Partition function of an Ising ferromagnet on the cube

Spins σ = ±1 on sites a to h have H = −ΣJσσ′ over 12 bonds.
J = 1: ab, ad, ae, bc, bh, cd, cg, df, ef, eh, fg, gh
Bound ln Z at kT = 2.

Bounds are rounded outwards (lower ones down, upper ones up), and the gaps between them come from the printed numbers.

As a trial state, keep only the tree ad, ae, bc, bh, cd, cg, df. Correlations multiply along it, with t = tanh(1/2) = 0.4621, so the other bonds' J⟨σσ⟩ are: ab via dc, t³; ef via ad, t³; eh via adcb, t⁵; fg via dc, t³; gh via cb, t³. Gibbs–Bogoliubov adds (4t³ + t⁵)/T to 8 ln 2 + 7 ln cosh(1/2), so ln Z ≥ 6.593. Retuning the tree's correlations gives 7.010, with cd moving most, to 0.92.

If a random tree contains each bond with probability ρ, then H is the mean of tree models with couplings J/ρ, and convexity bounds ln Z from above. With the two trees
ad, ae, bh, cd, df, eh, fg
ab, bc, cg, df, ef, fg, gh
equally likely, ln Z ≤ 8 ln 2 + 5 ln cosh(1) + 2 ln cosh(1/2) ≤ 7.955. Over all 384 spanning trees, ρ is the effective resistance: 7/12 on every bond. That gives 7.853.

Any n sites can hold Σρ ≤ n − 1, and within that limit the best ρ evens out |J|/ρ. The densest part is the whole graph, with Σ|J| = 12 for seven tree bonds. So ln Z ≤ 8 ln 2 + 7 ln cosh(6/7) ≤ 7.853, whatever the signs.

Splitting Z by the relative signs of some spins merges them into one, which feels the sum of their fields. Each line bounds one branch's ln Z with its own best ρ, after any constant ΣJσσ′/T among the merged spins.
a = c: field 2b + 2d + e + g; 7 ln 2 + 6 ln cosh(1) ≤ 7.455
a = −c: field e − g; 7 ln 2 + 4 ln cosh(3/4) + 2 ln cosh(1/2) ≤ 6.126
a = c = f: field 2b + 3d + 2e + 2g; 6 ln 2 + ln cosh(3/2) + 4 ln cosh(9/8) ≤ 7.1426
a = c = −f: field 2b + d; 6 ln 2 + ln cosh(1) + 4 ln cosh(1/2) ≤ 5.0732
a = −c = f: field d + 2e; 6 ln 2 + ln cosh(1) + 4 ln cosh(1/2) ≤ 5.0732
a = −c = −f: field −d − 2g; 6 ln 2 + ln cosh(1) + 4 ln cosh(1/2) ≤ 5.0732
a = c = f = h: field 3b + 3d + 3e + 3g; 5 ln 2 + 4 ln cosh(3/2) ≤ 6.8875
a = c = f = −h: field b + 3d + e + g; 5 ln 2 + ln cosh(3/2) + 3 ln cosh(1/2) ≤ 4.6816
a = c = −f = h: field 3b + d + e + g; 5 ln 2 + ln cosh(3/2) + 3 ln cosh(1/2) ≤ 4.6816
a = c = −f = −h: field b + d − e − g; 5 ln 2 + 4 ln cosh(1/2) ≤ 3.9462
a = −c = f = h: field b + d + 3e + g; 5 ln 2 + ln cosh(3/2) + 3 ln cosh(1/2) ≤ 4.6816
a = −c = f = −h: field −b + d + e − g; 5 ln 2 + 4 ln cosh(1/2) ≤ 3.9462
a = −c = −f = h: field b − d + e − g; 5 ln 2 + 4 ln cosh(1/2) ≤ 3.9462
a = −c = −f = −h: field −b − d − e − 3g; 5 ln 2 + ln cosh(3/2) + 3 ln cosh(1/2) ≤ 4.6816
The table sums Z over the branches, giving each its own retuned tree for the lower bound. The spins are picked greedily for the upper bound, in an untimed search. Gaps are relative to ln Z − 8 ln 2, which by enumeration is 1.812.
spins merged | ln Z ≥ | ln Z ≤ | gap | time
ac | 7.232 | 7.690 | 25% | 0.05 s
acf | 7.329 | 7.464 | 7.5% | 0.03 s
acfh | 7.356 | 7.357 | 0.055% | 0.01 s

Of six rings of 4 bonds, none is frustrated. Enumeration gives the levels −12 (×2), −6 (×16), −4 (×30), −2 (×48), … and ln Z = 7.357. Bethe's choice ρ = 1 gives 6.987, which the bounds already show to be too low. At other temperatures, without branching, ln Z is bounded as follows.
T | tree ≥ | exact | reweighted ≤
8 | 5.60 | 5.64 | 5.71
4 | 5.77 | 5.94 | 6.17
1 | 12.70 | 12.72 | 12.92
1/2 | 24.69 | 24.69 | 24.71